Conserved strings in an Ising model with transverse fields on some sites on a tree of five sites

Each site has a spin ½ with Pauli matrices X, Y, Z, and a string is a product of these. Find the lowest eigenvalue E₀, and the next, of
  (a) H = −Z₁Z₂ − Z₂Z₃ + Z₂Z₄ + Z₄Z₅ − X₁ − X₄
  (b) H = −2Z₁Z₂ − 2Z₂Z₃ − 2Z₂Z₄ − 2Z₄Z₅ − X₃
  (c) H = Z₁Z₂ + 4Z₂Z₃ + 2Z₂Z₄ + 2Z₄Z₅ − 2X₁ − 2X₅
  (d) H = −Z₁Z₂ − Z₂Z₃ − 2Z₂Z₄ − Z₄Z₅ − X₅

Lower bounds are rounded down. Percentages come from the rounded numbers as printed.

(a) A sum Σ aP of mutually anticommuting strings squares to Σ a², so it is at least −√(Σ a²). Splitting the terms into such groups,
  −X₁ − Z₁Z₂ ≥ −√(1 + 1) = −√2
  −X₄ + Z₂Z₄ ≥ −√(1 + 1) = −√2
  −Z₂Z₃ + Z₄Z₅ ≥ −2 (term by term)
and E₀ ≥ −2 − 2√2 ≥ −4.8285.

The independent strings q₁ = Z₂Z₃ and q₂ = Z₂Z₅ commute with each other and with every term, so each can be set to ±1. Since Z₄Z₅ = q₂·Z₂Z₄, Z₂Z₃ = q₁,
  H = −q₁ − Z₁Z₂ − X₁ + (1 + q₂)Z₂Z₄ − X₄.
Here Z₁Z₂ and X₁ anticommute, and Z₂Z₄ and X₄ anticommute, while the two groups commute. In a sector both groups and their product are traceless, so each gives a square root with either sign.

Each row is a sector. Its lowest level is the constant, if any, minus the length of each vector of coefficients.
q₁ q₂ | constant | coefficients of Z₁Z₂, X₁ | coefficients of Z₂Z₄, X₄ | lowest level
+ + | −1 | (−1, −1) | (2, −1) | −1 − √2 − √5 ≈ −4.650
+ − | −1 | (−1, −1) | (0, −1) | −2 − √2 ≈ −3.414
− + | 1 | (−1, −1) | (2, −1) | 1 − √2 − √5 ≈ −2.650
− − | 1 | (−1, −1) | (0, −1) | −√2 ≈ −1.414

Each choice of the q's and of the roots' signs holds two states. So E₀ = −1 − √2 − √5 ≈ −4.6503, with two states. The next level is −2 − √2, and the gap is −1 + √5 ≈ 1.2361. The first bound was 3.8% too low.

(b) Grouping the terms,
  −X₃ − 2Z₂Z₃ ≥ −√(1 + 4) = −√5
  −2Z₁Z₂ − 2Z₂Z₄ − 2Z₄Z₅ ≥ −6 (term by term)
and E₀ ≥ −6 − √5 ≥ −8.2361.

The independent strings q₁ = Z₁Z₂, q₂ = Z₂Z₄ and q₃ = Z₄Z₅ commute with each other and with every term, so each can be set to ±1. Since Z₁Z₂ = q₁, Z₂Z₄ = q₂, Z₄Z₅ = q₃,
  H = −2q₁ − 2q₂ − 2q₃ − 2Z₂Z₃ − X₃.
Here Z₂Z₃ and X₃ anticommute. In a sector their sum is traceless, and gives a square root with either sign.

q₁ q₂ q₃ | constant | coefficients of Z₂Z₃, X₃ | lowest level
+ + + | −6 | (−2, −1) | −6 − √5 ≈ −8.236
+ + − | −2 | (−2, −1) | −2 − √5 ≈ −4.236
+ − + | −2 | (−2, −1) | −2 − √5 ≈ −4.236
+ − − | 2 | (−2, −1) | 2 − √5 ≈ −0.236
− + + | −2 | (−2, −1) | −2 − √5 ≈ −4.236
− + − | 2 | (−2, −1) | 2 − √5 ≈ −0.236
− − + | 2 | (−2, −1) | 2 − √5 ≈ −0.236
− − − | 6 | (−2, −1) | 6 − √5 ≈ 3.764

Each choice of the q's and of the roots' signs holds two states. So E₀ = −6 − √5 ≈ −8.2361, with two states. The next level is −2 − √5, and the gap is 4. The first bound was already exact.

(c) Grouping the terms,
  −2X₁ + Z₁Z₂ ≥ −√(4 + 1) = −√5
  −2X₅ + 2Z₄Z₅ ≥ −√(4 + 4) = −2√2
  4Z₂Z₃ + 2Z₂Z₄ ≥ −6 (term by term)
and E₀ ≥ −6 − 2√2 − √5 ≥ −11.0645.

The independent strings q₁ = Z₂Z₃ and q₂ = Z₂Z₄ commute with each other and with every term, so each can be set to ±1. Since Z₂Z₃ = q₁, Z₂Z₄ = q₂,
  H = 4q₁ + 2q₂ + Z₁Z₂ − 2X₁ + 2Z₄Z₅ − 2X₅.
Here Z₁Z₂ and X₁ anticommute, and Z₄Z₅ and X₅ anticommute, while the two groups commute. In a sector both groups and their product are traceless, so each gives a square root with either sign.

q₁ q₂ | constant | coefficients of Z₁Z₂, X₁ | coefficients of Z₄Z₅, X₅ | lowest level
+ + | 6 | (1, −2) | (2, −2) | 6 − 2√2 − √5 ≈ 0.936
+ − | 2 | (1, −2) | (2, −2) | 2 − 2√2 − √5 ≈ −3.064
− + | −2 | (1, −2) | (2, −2) | −2 − 2√2 − √5 ≈ −7.064
− − | −6 | (1, −2) | (2, −2) | −6 − 2√2 − √5 ≈ −11.064

Each choice of the q's and of the roots' signs holds two states. So E₀ = −6 − 2√2 − √5 ≈ −11.0645, with two states. The next level is −2 − 2√2 − √5, and the gap is 4. The first bound was already exact.

(d) Grouping the terms,
  −X₅ − Z₄Z₅ ≥ −√(1 + 1) = −√2
  −Z₁Z₂ − Z₂Z₃ − 2Z₂Z₄ ≥ −4 (term by term)
and E₀ ≥ −4 − √2 ≥ −5.4143.

The independent strings q₁ = Z₁Z₂, q₂ = Z₂Z₃ and q₃ = Z₂Z₄ commute with each other and with every term, so each can be set to ±1. Since Z₁Z₂ = q₁, Z₂Z₃ = q₂, Z₂Z₄ = q₃,
  H = −q₁ − q₂ − 2q₃ − Z₄Z₅ − X₅.
Here Z₄Z₅ and X₅ anticommute. In a sector their sum is traceless, and gives a square root with either sign.

q₁ q₂ q₃ | constant | coefficients of Z₄Z₅, X₅ | lowest level
+ + + | −4 | (−1, −1) | −4 − √2 ≈ −5.414
+ + − | 0 | (−1, −1) | −√2 ≈ −1.414
+ − + | −2 | (−1, −1) | −2 − √2 ≈ −3.414
+ − − | 2 | (−1, −1) | 2 − √2 ≈ 0.586
− + + | −2 | (−1, −1) | −2 − √2 ≈ −3.414
− + − | 2 | (−1, −1) | 2 − √2 ≈ 0.586
− − + | 0 | (−1, −1) | −√2 ≈ −1.414
− − − | 4 | (−1, −1) | 4 − √2 ≈ 2.586

Each choice of the q's and of the roots' signs holds two states. So E₀ = −4 − √2 ≈ −5.4142, with two states. The next level is −2 − √2, and the gap is 2. The first bound was already exact.